Frustrating spins 3/2 and 7/2 on a square with coupled diagonals

Sites 1, 3 have spin s = 3/2; sites 2, 4 have spin s = 7/2. H = Σ J Sᵢ·Sⱼ over 6 bonds:
J = 3 on 2–3, 3–4
J = 2 on 1–3
J = x on 1–2, 1–4, 2–4
As x rises from 0, bound the first point x* at which the ground state's total spin changes.

Bounds are rounded outwards (lower ones down, upper ones up), and the intercepts and slopes of the states' lines are rounded up. Percentages come from the printed bounds.

Write H = A + xB. For x ≤ 0, Lieb–Mattis applies to the sublattices {1,2,4} and {3}, of spins 3/2 + 2×7/2 = 17/2 and 3/2, so S = 7. Let E be the lowest energy with S = 7, and F that of the other 10 sectors. Certified diagonalization (<0.1 s) gives, at x = 0:
S | multiplets | energy ≥ | slope ⟨B⟩ ≤
3 | 16 | −27.001 | −5.249
4 | 16 | −31.501 | 0.251
5 | 15 | −34.267 | 6.712
6 | 13 | −37.220 | 14.208
7 | 10 | −40.309 | 22.724
8 | 6 | −17.754 | 22.713
9 | 3 | 7.677 | 22.721
10 | 1 | 35.999 | 22.751
The 3 sectors left out have energy ≥ −22.501.

Split B into solvable pieces, with S(…) summing spins:
  0.5 S(1,2,4)² ≥ 0.5×(1/2)×(3/2) = 0.375
Subtract the squares' s(s+1) terms, 0.5×3.75 + 1×15.75 = 17.625. So B ≥ 0.375 − 17.625 = −17.25. By Weyl, F ≥ −37.22 − 17.25x while E's state at x = 0 gives E ≤ −40.308 + 22.724x, so x* ≥ 3.088/39.974 ≥ 0.0772.

E and F are concave, so they lie above their chords and below their states' lines ⟨A⟩ + x⟨B⟩. The spin holds while one of E's lines is under F's chords, and has changed once one of F's lines is under E's chords. A coarse scan first finds the spin changed at x = 1, so start there.
x = 1: E ≥ −17.6 with line −40.284 + 22.685x, and F ≥ −32.251 (S = 2) with line −22.499 − 9.749x.
  −40.308 + 22.724x minus F's chord is −3.088 at 0 and 14.667 at 1, so x* ≥ 1×3.088/17.755 ≥ 0.17.
  S = 6's line from x = 0, −37.219 + 14.208x, minus E's chord is 3.09 at 0 and −5.411 at 1, so x* ≤ 1×3.09/8.501 ≤ 0.364.
x = 0.3: E ≥ −33.493 with line −40.307 + 22.717x, and F ≥ −32.959 (S = 6) with line −37.217 + 14.198x.
  [0, 0.3] is safe: at worst, at 0.3, −33.491 < −32.959.
  −40.307 + 22.717x minus F's chord is −0.5329 at 0.3 and 14.661 at 1, so x* ≥ 0.3 + 0.7×0.5329/15.1939 ≥ 0.324.
  −37.217 + 14.198x minus E's chord is 0.5354 at 0.3 and −5.419 at 1, so x* ≤ 0.3 + 0.7×0.5354/5.9544 ≤ 0.363.
x = 0.38: E ≥ −31.676 with line −40.306 + 22.715x, and F ≥ −31.823 (S = 6) with line −37.216 + 14.194x.
  −40.307 + 22.717x minus F's chord is −0.5329 at 0.3 and 0.14846 at 0.38, so x* ≥ 0.3 + 0.08×0.5329/0.68136 ≥ 0.3625.
  −37.216 + 14.194x minus E's chord is 0.5352 at 0.3 and −0.14628 at 0.38, so x* ≤ 0.3 + 0.08×0.5352/0.68148 ≤ 0.3629.

So 0.3625 ≤ x* ≤ 0.3629. The width is 0.11% of the lower end, and Weyl's bound reached 21% of that end. To first order in x, S = 6 would cross at (−37.22 + 40.309)/(22.724 − 14.208) ≈ 0.363. Classical spins start to cant near 0.375. Further diagonalization finds a ground state with S = 6 at x = 0.364; S = 2 or 3 (tied to rounding) at x = 1; S = 0 at x = 2, 3 and 4; S = 1 at x = 6, 10 and 20.